Four strictly correlated electrons in a dot of 11 squares

In the continuous plane, the density ρ is constant on unit squares, listed with their lowest corners: A (0,0) 0.2, B (1,0) 0.4, C (0,1) 0.2, D (1,1) 0.35, E (2,1) 0.7, F (0,2) 0.15, G (1,2) 0.3, H (2,2) 0.65, J (0,3) 0.15, K (1,3) 0.3, L (2,3) 0.6. Pairs at distance d repel with w = 1/√(d² + 1). V is the least mean repulsion of any plan, a joint distribution of the 4 positions with density ρ.

Bounds on V are rounded outwards (lower ones down, upper ones up), and the constant κ is rounded up. Gaps come from the printed numbers.

With ∫rρ = (7.25, 8.6) and ∫r²ρ ≈ 38.77, the mean d² of a pair is at most (2/3)(38.77 − 126.52/4) = 4.76, which would need a fixed centre of mass. As w is falling and convex in d², V ≥ 2.500.

A plan on cell centres becomes a continuous one, with the same distances, when all particles slide together across their cells. This one gives V ≤ 2.909:
probability | cells | d² | repulsion, rounded
0.15 | AEGL | 5, 5, 13, 2, 4, 2 | 0.4082 + 0.4082 + 0.2673 + 0.5774 + 0.4472 + 0.5774 = 2.6857
0.05 | AEHK | 5, 8, 10, 1, 5, 2 | 0.4082 + 0.3333 + 0.3015 + 0.7071 + 0.4082 + 0.5774 = 2.7357
0.05 | BDHK | 1, 5, 9, 2, 4, 2 | 0.7071 + 0.4082 + 0.3162 + 0.5774 + 0.4472 + 0.5774 = 3.0335
0.1 | BDHL | 1, 5, 10, 2, 5, 1 | 0.7071 + 0.4082 + 0.3015 + 0.5774 + 0.4082 + 0.7071 = 3.1095
0.15 | BEGL | 2, 4, 10, 2, 4, 2 | 0.5774 + 0.4472 + 0.3015 + 0.5774 + 0.4472 + 0.5774 = 2.9281
0.1 | BFHL | 5, 5, 10, 4, 5, 1 | 0.4082 + 0.4082 + 0.3015 + 0.4472 + 0.4082 + 0.7071 = 2.6804
0.2 | CEHK | 4, 5, 5, 1, 5, 2 | 0.4472 + 0.4082 + 0.4082 + 0.7071 + 0.4082 + 0.5774 = 2.9563
0.1 | DEHJ | 1, 2, 5, 1, 8, 5 | 0.7071 + 0.5774 + 0.4082 + 0.7071 + 0.3333 + 0.4082 = 3.1413
0.05 | DEJL | 1, 5, 5, 8, 4, 4 | 0.7071 + 0.4082 + 0.4082 + 0.3333 + 0.4472 + 0.4472 = 2.7512
0.05 | DFHL | 2, 2, 5, 4, 5, 1 | 0.5774 + 0.5774 + 0.4082 + 0.4472 + 0.4082 + 0.7071 = 3.1255

For a lower bound, take any plan and round each coordinate up or down at random, independently and without bias, to a mesh of spacing h. That adds a variance of h²/6 on average, so if w″ ≤ κ the repulsion rises by at most κh²/6 for each pair and axis, or 2κh² in all. Here w″ peaks at d² = 1.5, and κ = 0.203 suffices. Whatever the plan, each cell's weight goes equally to its corners, giving node occupations m. So for any potential u on the nodes, the rounded plan costs at least the mesh bound, Σmu + min(repulsion − Σu), minimized over all their configurations. For h = 1, with an optimal u rounded:
y = 0, x = 0, 1, 2: m = 0.05, 0.15, 0.1; u = 0.026, 0.158, 0.217
y = 1, x = 0, 1, 2, 3: m = 0.1, 0.2875, 0.3625, 0.175; u = 0.18, 0.514, 0.647, 0.381
y = 2, x = 0, 1, 2, 3: m = 0.0875, 0.25, 0.5, 0.3375; u = 0.231, 0.661, 0.91, 0.579
y = 3, x = 0, 1, 2, 3: m = 0.075, 0.225, 0.4625, 0.3125; u = 0.18, 0.578, 0.831, 0.501
y = 4, x = 0, 1, 2, 3: m = 0.0375, 0.1125, 0.225, 0.15; u = 0, 0.249, 0.401, 0.227
Rounded down, Σmu is 2.1863 and the minimum is 0.4456, with particles at (1, 1), (2, 2), (3, 2) and (2, 4).

Finer meshes, with upper bounds from sliding plans across cells of side h (the best of which stands for V in gap/V), give
h | nodes | mesh bound | 2κh², rounded up | V ≥ | V ≤ | gap/V | time
1 | 19 | 2.631 | 0.406 | 2.225 | 2.909 | 25% | 0.03 s
1/2 | 59 | 2.714 | 0.102 | 2.612 | 2.785 | 6.3% | 0.6 s
1/3 | 121 | 2.732 | 0.046 | 2.686 | 2.763 | 2.8% | 4 s

Averages over the finest plan (uncertified):
one electron in | the others' centre | nearest neighbour
A, around (0.5, 0.5) | (2.2, 2.5) | 2.0
B, around (1.5, 0.5) | (2.0, 2.7) | 1.7
C, around (0.5, 1.5) | (2.3, 2.5) | 1.8
D, around (1.5, 1.5) | (1.9, 2.4) | 1.4
E, around (2.5, 1.5) | (1.6, 2.4) | 1.4
F, around (0.5, 2.5) | (2.2, 2.1) | 1.8
G, around (1.5, 2.5) | (2.0, 2.0) | 1.4
H, around (2.5, 2.5) | (1.6, 2.1) | 1.4
J, around (0.5, 3.5) | (2.1, 1.9) | 2.0
K, around (1.5, 3.5) | (1.9, 1.7) | 1.6
L, around (2.5, 3.5) | (1.6, 1.7) | 1.5